Three different atoms in a one-dimensional trap

Atoms A, B and C of masses 6, 1 and 1 move on a continuous line, each in a harmonic trap with ħ = ω = 1. Pairs repel by gδ(x − x′), with g(AB) = 1, g(AC) = 3 and g(BC) = 0.5. E is the third level of even parity of the internal motion, without the centre of mass's ½.

Bounds are rounded outwards (lower ones down, upper ones up). Gaps come from the printed numbers.

In mass-scaled coordinates this is a plane oscillator, where a pair of reduced mass μ makes a δ line of strength γ = g√μ: 1√(6/7) = 0.92582 for AB, 3√(6/7) = 2.7775 for AC and 0.5√(1/2) = 0.35355 for BC. Each ordering fills a wedge of angle φ, with cos²φ = (6/7) × (6/7)/6² = 1/49 (81.79°) for BAC, cos²φ = (6/7) × (1/2)/1² = 3/7 (49.11°) for ABC and cos²φ = (6/7) × (1/2)/1² = 3/7 (49.11°) for ACB. Free levels are 1, 3, 3, 3, 5, 5, 5, 5, …, and hard cores on all three pairs give 1 + 180°/49.11° in ACB, so 3 ≤ E ≤ 4.666.

In the free states with (2, 0), (1, 1) and (0, 2) quanta along and across AB, √π V = 0.92582 × [[1, 0, 0], [0, 0, 0], [0, 0, 1/2]] + 2.7775 × [[0.4802, −0.0939, 0.0300], [−0.0939, 0.0600, 0.1938], [0.0300, 0.1938, 0.9598]] + 0.35355 × [[17/49, −0.1000, 18/49], [−0.1000, 36/49, −0.2499], [18/49, −0.2499, 41/98]] ≈ [[2.382, −0.296, 0.213], [−0.296, 0.426, 0.450], [0.213, 0.450, 3.277]], with eigenvalues 0.306, 2.405 and 3.375, so first order estimates 3 + 2.405/√π = 4.357.

Weinstein weakens each line by letting it act on only n Hermite modes. With G their free resolvent, each negative eigenvalue of 1/γ + G(ε) is a level lifted above ε. Take ε = 3.23 and the mode exp(−x²/2), which leaves 2.73 for the motion across. On one line G = Γ(−1.115)/2Γ(−0.615) = −1.1237. Between lines √π G = Σⱼ C(2j, j) 4⁻ʲ cos²ʲφ/(2j + 1 − ε):
AB and AC: −1/2.23 − (1/98)/0.23 + (3/19208)/1.77 + 2.66×10⁻⁶/3.77 + 4.74×10⁻⁸/5.77 + …, so the whole series gives G = −0.2780
AB and BC: −1/2.23 − (3/14)/0.23 + (27/392)/1.77 + (135/5488)/3.77 + 0.00922/5.77 + …, so G = −0.7517
AC and BC: −1/2.23 − (3/14)/0.23 + (27/392)/1.77 + (135/5488)/3.77 + 0.00922/5.77 + …, so G = −0.7517.
On AB, AC and BC, 1/γ + G = [[1.0801 − 1.1237, −0.2780, −0.7517], [−0.2780, 0.3600 − 1.1237, −0.7517], [−0.7517, −0.7517, 2.8284 − 1.1237]], with eigenvalues −1.19, −0.027 and 2.12. Of four free levels under 3.23, two can stay, so E ≥ 3.23. At 3.28, [[0.186, −0.268, −0.652], [−0.268, −0.534, −0.652], [−0.652, −0.652, 1.934]] lifts one of four, too few.

Rayleigh–Ritz with polynomials in each wedge's polar coordinates gives upper bounds. Gaps are relative to the shift from 3, about 0.877.
n | trial functions | lower | upper | gap | time
1 | hard cores | 3.23 | 4.67 | 164% | 90 ms
2 | 19 | 3.868 | 3.930 | 7.1% | 0.13 s
4 | 61 | 3.87642 | 3.87659 | 0.019% | 0.16 s
8 | 127 | 3.876551 | 3.876569 | 0.0021% | 0.23 s
16 | 271 | 3.8765644 | 3.8765684 | 0.00046% | 0.43 s
32 | 433 | 3.8765671 | 3.8765684 | 0.00015% | 1.0 s
So 3.8765671 ≤ E ≤ 3.8765684. Eight modes give 3.589 without AB (whose trial ⟨V⟩ is 0.198), 3.286 without AC (whose trial ⟨V⟩ is 0.266) and 3.872 without BC (whose trial ⟨V⟩ is 0.004).

The same methods enclose the other low levels of this symmetry.
level | free | bounds (lower at n = 8) | all cores hard
lowest | 1 | [2.1748, 2.1759] | 1 + 180°/81.79° ≈ 3.201 in BAC
second | 3 | [3.140752, 3.140755] | 1 + 180°/49.11° ≈ 4.665 in ABC
fourth | 3 | [4.0320, 4.0345] | 3 + 180°/81.79° ≈ 5.201 in BAC
fifth | 5 | [5.064523, 5.064525] | 1 + 360°/81.79° ≈ 5.402 in BAC
sixth | 5 | [5.127518, 5.127523] | 3 + 180°/49.11° ≈ 6.665 in ABC

Scaling all couplings:
g(AB), g(AC), g(BC) | lower at n = 16 | upper
0.1, 0.3, 0.05 | 3.1318659 | 3.1318672
0.5, 1.5, 0.25 | 3.559448 | 3.559476
2, 6, 1 | 4.1835640 | 4.1835666
10, 30, 5 | 4.5703301 | 4.5703310